Is there a complete gap above band 1 of a hexagonal lattice with space group P6/mmm?

An atom in the infinite continuum has H = −∇² + V with

V = 0.8 [cos x + cos y + cos(x − y)] cos z.

The coordinates are the phases bᵢ·r of the cell's reciprocal basis, so ∇² = ∂x² + ∂x∂y + ∂y² + 0.25∂z², with energies in units of ħ²b₁²/2m. Reciprocal vectors G = (h, j, l) have integer entries, and |G|² = h² + hj + j² + 0.25l². Bound Δ = min E₂(k) − max E₁(k), over the whole Brillouin zone of the primitive cell.

Bounds are rounded outwards (lower ones down, upper ones up), and squared distances are rounded up. Percentages and bounds on Δ come from the printed numbers, unless marked “before rounding” or “by slope”.

Term by term, V ≥ v = −(0.8×3) = −2.4.

Symmetry and time reversal leave 1/24 of the zone, a polyhedron with corners Γ = (0, 0, 0), A = (0, 0, 1/2), M = (1/2, 0, 0), L = (1/2, 0, 1/2), K = (1/3, 1/3, 0) and H = (1/3, 1/3, 1/2), where |k|² ≤ 19/48. Plane waves up to a cutoff give upper bounds. On the rest H(k) ≥ d(G) = (|G| − |k|max)² − 2.4. If every d exceeds 0.1, subtracting Σ V|G⟩⟨G|V/(d − 0.1) over them (Schur) gives a lower matrix, whose levels below 0.1 are lower bounds at every k. Where a coarse search puts the edges, the two matrices give:

G² up to | waves | least d | E₁ at H | E₂ at A
2 | 35 | (√2.25 − 0.629)² − 2.4 ≈ −1.6 | ≤ −0.374, no lower bound | ≤ −0.192, no lower bound
3.25 | 67 | (√4 − 0.629)² − 2.4 ≈ −0.5 | ≤ −0.475, no lower bound | ≤ −0.208, no lower bound
5.25 | 135 | (√6.25 − 0.629)² − 2.4 ≈ 1.1 | [−0.582, −0.549] | [−0.2156, −0.2138]
9.25 | 301 | (√10 − 0.629)² − 2.4 ≈ 4.0 | [−0.55908, −0.55857] | [−0.214170, −0.214160]

With 301 waves, the symmetry points and corners show that Δ ≤ −0.214 + 0.56 = 0.346:

k | levels for V = 0 | E₁ | E₂
Γ | 0, 1/4 (×2) | [−0.582, −0.580] | [−0.200, −0.199]
A | 1/16 (×2) | [−0.581, −0.580] | [−0.215, −0.214]
M | 1/4 (×2) | [−0.562, −0.561] | [−0.071, −0.070]
L | 5/16 (×4) | [−0.562, −0.561] | [−0.068, −0.067]
K | 1/3 (×3) | [−0.560, −0.558] | [0.006, 0.007]
H | 19/48 (×6) | [−0.560, −0.558] | [0.008, 0.010]

In between, use that H(k) − |k|² is affine in k. Cut the domain into eight cells and freeze the lowest state of each centre. Its energy is at least E₁ and convex in k, so the corners prove E₁ ≤ −0.475:

corners (worst 6 cells) | top Ritz value there
Γ, M, K, (1/6, 1/6, 1/4) | −0.475, −0.510, −0.483, −0.554
Γ, M, L, (1/6, 1/6, 1/4) | −0.477, −0.511, −0.495, −0.553
(1/4, 0, 1/4), A, L, (1/6, 1/6, 1/4) | −0.565, −0.518, −0.488, −0.554
(1/6, 1/6, 1/4), A, L, (1/6, 1/6, 1/2) | −0.555, −0.517, −0.488, −0.562
(1/6, 1/6, 1/4), M, L, H | −0.527, −0.521, −0.536, −0.512
(1/6, 1/6, 1/4), M, K, H | −0.527, −0.516, −0.533, −0.517

For E₂, cut the domain afresh, and in each cell add to the lower matrix a large multiple of the projector on the centre's lowest state. That has rank one, so the least eigenvalue μ is still at most E₂. For any point c, μ − |k − c|² is concave in k, so its least value at the corners bounds the whole cell. With rounded entries this gives E₂ ≥ −0.230:

corners (worst 6 cells) | μ there | c | squared distance to c | least difference
Γ, A, (1/4, 0, 1/4), (1/6, 1/6, 1/4) | −0.200, −0.217, −0.160, −0.145 | (0, 0, 0.32) | 0.026, 0.009, 0.064, 0.085 | −0.230
(1/6, 1/6, 1/4), A, L, H | −0.146, −0.215, −0.068, 0.008 | (0.1, 0.01, 0.5) | 0.056, 0.012, 0.157, 0.235 | −0.227
Γ, M, K, H | −0.201, −0.072, 0.004, 0.008 | (0.08, 0.08, 0.11) | 0.023, 0.153, 0.196, 0.231 | −0.225
Γ, M, (1/4, 0, 1/4), (1/6, 1/6, 1/4) | −0.200, −0.075, −0.161, −0.145 | (0.12, 0, 0) | 0.015, 0.145, 0.033, 0.054 | −0.220
(1/4, 0, 1/4), A, (1/4, 0, 1/2), (1/6, 1/6, 1/4) | −0.161, −0.215, −0.166, −0.145 | (0.03, 0.02, 0.46) | 0.056, 0.003, 0.045, 0.072 | −0.218
(1/4, 0, 1/4), (1/4, 0, 1/2), L, (1/6, 1/6, 1/4) | −0.161, −0.166, −0.068, −0.145 | (0.24, 0.02, 0.42) | 0.008, 0.002, 0.065, 0.024 | −0.169

Conversely, E₁ ≥ −0.55908 at H and E₂ ≤ −0.214160 at A, so Δ ≤ 0.344920. The slack is the distance to that, as a share of its size. Now bisect the worst cell repeatedly, each half keeping its parent's bound if that is better. Here the corner values and distances aren't rounded. For comparison, the last column uses only that √(E + 2.4) has slope at most 1 in k, with at least as many cells.

cells | max E₁ ≤ | min E₂ ≥ | Δ ≥ | slack | time | Δ ≥, by slope
3 + 3 | −0.414 | −0.235 | 0.179 | 48% | 0.2 s | −1.866
8 + 8 | −0.475 | −0.226 | 0.249 | 28% | 0.6 s | −1.445
40 + 40 | −0.527 | −0.215 | 0.312 | 9.5% | 3.6 s | −0.575
200 + 40 | −0.5524 | −0.2148 | 0.3376 | 2.1% | 6.5 s | −0.126
800 + 40 | −0.5573 | −0.2148 | 0.3425 | 0.70% | 16 s | 0.067

So 0.3425 ≤ Δ ≤ 0.344920, and the gap is complete. Before rounding, the cutoff's uncertainty in the two levels behind the upper bound makes up 23% of this interval. Discarding the cells whose bounds rule them out puts the minimum within 0.16 of A, up to symmetry.

The same proof at other depths gives:

V scaled by | max E₁ | min E₂ | Δ
0.25 | [0.254, 0.256] | [0.039, 0.041] | [−0.217, −0.213]
0.5 | [0.036, 0.041] | [−0.019, −0.018] | [−0.060, −0.054]
0.75 | [−0.240, −0.235] | [−0.106, −0.104] | [0.129, 0.136]
1 | [−0.55908, −0.5573] | [−0.2148, −0.214160] | [0.3425, 0.344920]

The gap opens between 0.5 and 0.75 times this depth.